Zero-point energy of ⁷Li¹⁴N from local energies

The ³Σ⁻ state of ⁷Li¹⁴N, not rotating and with electron spin ignored, is modelled in cm⁻¹ on the whole line by

H = −9.233 d²/dx² + V, V = 12220y² + 800y³ + 500y⁴, y = 1 − e⁻ˣ < 1.

Here x = 1.6(r − 1.871) for a bond length r in Å, and the reduced mass 4.6741 u gives the kinetic coefficient K = 9.233. V was fitted to CCSD(T)/def2-TZVPP energies from 1.54 to 2.52 Å (rms error 3 cm⁻¹ about its unrounded minimum) and made to keep a single well outside that range; the rounded numbers define H.

Enclose the lowest eigenvalue E₀, and test the spectroscopic formulas for ⁷Li¹⁴N against it. All claims are about this model, not about experiment.

Bounds, including any figure marked "at least", are rounded outwards (lower ones down, upper ones up). Slacks and percentages come from the printed numbers.

Expanding, V = 12220(x² − 0.9345x³ + 0.5261x⁴ + …). Perturbation theory then gives levels Y₀₀ + ωₑ(v + ½) − ωₑxₑ(v + ½)², with ωₑ = 2√(9.233·12220) = 671.79539, ωₑxₑ = 7.83385 and Dunham's constant Y₀₀ = 0.05746.

A Morse curve D(y − η)² has levels (2v + 1)√(KD)(1 − η) − K(v + ½)². With D = 11924 and η = −0.00081, V minus that curve is about −0.007823 − 19.32y + 296y² + 800y³ + 500y⁴, which is at least −0.3 (lowest at y = 0.029). So

E₀ ≥ √(9.233·11924)·1.00081 − 9.233/4 − 0.3 ≥ 329.4.

For A = d/dx + W(y), H = K A†A + U with U = V − KW² + K(1 − y)dW/dy, so E₀ ≥ min U. A linear W repeats the Morse comparison. A term wy² in W would cancel the 800y³ at w ≈ 1.19, and keeps U bounded below for |w| < √(500/9.233) = 7.36. Take

W = −0.4673 + 36.38y + 1.19y²,
U ≈ 333.88 + 0.006906y − 11.62y² + 0.5662y³ + 486.9y⁴.

U has minima 333.809 at y = −0.110 and 333.812 at y = 0.109, so E₀ ≥ 333.80. That removes 96% of the Morse bound's slack. It is still 0.19 under the best upper bound below, 333.994854. In an uncertified grid solution the discarded K⟨A†A⟩ accounts for 0.00032 cm⁻¹, and the rest is the mean of U above the bound.

From above, take φ = exp(−35.95x − 36.4e⁻ˣ). Integrating by parts, 72.8⟨yⁿ⁺¹⟩ = (0.9 − n)⟨yⁿ⟩ + n⟨yⁿ⁻¹⟩, so ⟨y⟩ = 0.01236, ⟨y²⟩ = 0.013719282, ⟨y³⟩ = 0.00013234 and ⟨y⁴⟩ = 0.00056154. The kinetic energy is 9.233·35.95/2, and

E₀ ≤ ⟨H⟩ ≈ 165.96318 + 167.64963 + 0.10587 + 0.28077, at most 333.9995.

The local energy Hφ/φ ≈ 334.21 − 33.61y − 13.36y² + 800y³ + 500y⁴ has variance σ² = 8.8696. Also V ≥ 11970(y + 0.003)² − 4, which puts E₁ above 975.5. Temple's inequality, E₀ ≥ ⟨H⟩ − σ²/(E₁ − ⟨H⟩), then lowers ⟨H⟩ by 8.8696/(975.5 − 333.9995) ≈ 0.01383, to E₀ ≥ 333.9856.

Now multiply φ by a polynomial F(y). Any positive ψ gives Barta's bound E₀ ≥ min Hψ/ψ, which is the factorization with W = −ψ′/ψ; a linear program chooses F for it. Temple's bound uses the F of lowest energy (Ritz's). Each slack is the distance below 333.994854, relative to the anharmonic shift |E₀ − ωₑ/2| = 1.90.

degree ≤ | Barta | slack | Temple | slack | Ritz (upper) | time
0 | 9.7 | 17100% | 333.9856 | 0.49% | 333.9995 | 200 ms
2 | 331.2 | 147% | 333.9859 | 0.47% | 333.9994 | 400 ms
4 | 333.53 | 24% | 333.994753 | 0.0053% | 333.994877 | 500 ms
6 | 333.970 | 1.3% | 333.994852 | 0.00011% | 333.994854 | 600 ms
8 | 333.9927 | 0.11% | 333.994853 | 5.3×10⁻⁵% | 333.994854 | 1.7 s

Barta's certificate for degree ≤ 6 is F = 1 + 0.017967y + 0.01376y² − 0.382y³ − 0.473y⁴ − 0.296y⁵ + 0.12y⁶. Its local energy dips to 333.9713 at y = −0.258, 333.9709 at y = −0.037 and 333.9709 at y = 0.157, while φ has an rms width of 0.12 in y. Sturm's theorem shows that neither F nor (H − 333.97)(Fφ)/φ has a root with y ≤ 1.

Barta's bound passes Temple's for φ alone at degree 8. For ⁷Li¹⁴N the best enclosure is 333.994853 ≤ E₀ ≤ 333.994854 cm⁻¹. Hence ωₑ/2 = 335.90 is too high by at least 1.9, ωₑ/2 − ωₑxₑ/4 = 333.9392 is too low by at least 0.055 and ωₑ/2 − ωₑxₑ/4 + Y₀₀ = 333.99669 is too high by at least 0.0018.

Gaps and ratios use the printed bounds unless stated. Intermediate decimals and uncertified values are each rounded from full precision. The final lower bound is the table's at degree 8, and the worked certificates are lower rungs.